The first gap of a non-separable three-dimensional optical lattice, without searching the zone

An atom in the infinite continuum has H = −(∂x² + 0.75∂y² + 2∂z²) + V, of period 2π in each coordinate, with

V = −C₁ − 1.5 C₂ − 1.5 C₃ − 0.4 C₄ − 0.2 C₅ − 0.3 C₆ − 0.4 C₇
C₁ = cos x
C₂ = cos y
C₃ = cos z
C₄ = cos x cos z
C₅ = cos y cos z
C₆ = cos 2z
C₇ = cos x cos y cos z

All quantities are dimensionless, and Eₙ(k) is the nth Bloch level. Bound Δ = min E₂(k) − max E₁(k).

Bounds are rounded outwards (lower ones down, upper ones up). Percentages and bounds on Δ come from the printed numbers.

First compare with separable potentials. For factors in [−1, 1], a product falls short of 1 by at most the sum of their shortfalls, and is at most the mean of their squares. Both bounds are exact at the origin:

−1 + cos x + cos z ≤ C₄ ≤ 1/2 + (1/4) cos 2x + (1/4) cos 2z
−1 + cos y + cos z ≤ C₅ ≤ 1/2 + (1/4) cos 2y + (1/4) cos 2z
−2 + cos x + cos y + cos z ≤ C₇ ≤ 1/2 + (1/6) cos 2x + (1/6) cos 2y + (1/6) cos 2z
V ≥ V₋ = −0.5 − cos x − (1/6) cos 2x − 1.5 cos y − (7/60) cos 2y − 1.5 cos z − (31/60) cos 2z
V ≤ V₊ = 1.4 − 1.8 cos x − 2.1 cos y − 2.5 cos z − 0.3 cos 2z

Their bands are sums of one-dimensional bands, whose edges are periodic or antiperiodic levels. Leaving out the constants:

axis | V₋: band 1 starts above | V₋: band 2 starts above | V₊: band 1 ends below
x | −0.413 | 0.634 | −0.915
y | −0.842 | 0.476 | −1.261
z | −0.554 | 1.165 | −1.115

So E₁ ≤ 1.4 − 0.915 − 1.261 − 1.115 = −1.891 and, exciting along x, E₂ ≥ −0.5 + 0.634 − 0.842 − 0.554 = −1.262. That proves Δ ≥ 0.629.

Next put walls at x, y, z = ±π. Every Bloch state is allowed by free (Neumann) walls, and every state within hard (Dirichlet) walls obeys any Bloch condition. So at all k, E₂ is at least the second free level N₂, and E₁ at most the first hard level D₁. The box's states separate by parity. Term by term, V ≥ v = −(1×1 + 1.5×1 + 1.5×1 + 0.4×1 + 0.2×1 + 0.3×1 + 0.4×1) = −5.3.

The factor cosⁿ(x/2) vanishes on the walls, and has ⟨−∂x²⟩ = n²/(8n − 4) and ⟨cos hx⟩ = n!²/[(n − h)!(n + h)!]. The product with n = 3, 4 and 2 has kinetic energy 9/20 + 3/7 + 2/3, and ⟨C₁⟩ = 3/4, ⟨C₂⟩ = 4/5, ⟨C₃⟩ = 2/3, ⟨C₄⟩ = 1/2, ⟨C₅⟩ = 8/15, ⟨C₆⟩ = 1/6 and ⟨C₇⟩ = 2/5. So D₁ ≤ −1.921, which with the bound from V₋ gives Δ ≥ 0.659.

N₂ is the least of the second all-even free level and the other parities' lowest ones.

In large bases of sines and cosines, Ritz's method and a Schur complement, with V ≥ −5.3 on the omitted functions, give:

walls | first function | its energy | lowest level | second level
free | 1 | 0 | [−2.075, −2.074] | [0.040, 0.041]
free | sin(z/2) | 1.25 | [0.082, 0.083] | –
free | sin(y/2) | 0.9375 | [−0.676, −0.675] | –
free | sin(x/2) | 0.75 | [−0.78162, −0.78161] | –
free | sin(y/2) sin(z/2) | 2.1375 | [1.266, 1.267] | –
free | sin(x/2) sin(z/2) | 1.9 | [0.918, 0.919] | –
free | sin(x/2) sin(y/2) | 1.6875 | [0.518, 0.519] | –
free | sin(x/2) sin(y/2) sin(z/2) | 2.8375 | [2.141, 2.142] | –
hard | cos(x/2) cos(y/2) cos(z/2) | −1.2625 | [−2.01081, −2.01080] | –

So N₂ ≥ −0.78162, from the sin(x/2) level, D₁ ≤ −2.01080, and Δ ≥ 1.22918. Conversely, E₂ ≤ −0.78161 at k = (1/2, 0, 0) and E₁ ≥ −2.01081 at (1/2, 1/2, 1/2), so Δ ≤ 1.22920. Reflected in the walls, a box's states are Bloch states, and here the walls lose nothing within the precision. Smaller bases, with at least one function for each level, fall short of that upper bound on Δ as follows.

kinetic energy up to | free functions | N₂ ≥ | D₁ ≤ | Δ ≥ | relative shortfall | time
1 | 11 | −4.26 | −1.26 | −3.00 | 344% | 78 ms
2.5 | 28 | −3.04 | −1.53 | −1.51 | 223% | 0.4 s
5 | 65 | −1.03 | −1.90 | 0.87 | 29% | 0.2 s
10 | 159 | −0.791 | −1.997 | 1.206 | 1.9% | 0.2 s
20 | 398 | −0.78169 | −2.01061 | 1.22892 | 0.023% | 0.2 s
40 | 1047 | −0.78162 | −2.01080 | 1.22918 | 0.0016% | 0.5 s

Moving one pair of walls to 0 and 2π gives N₂ ≥ −2.061 and D₁ ≤ −0.695 for x; N₂ ≥ −2.073 and D₁ ≤ −0.595 for y; N₂ ≥ −2.026 and D₁ ≤ 0.131 for z. Each of these fails to separate the bands.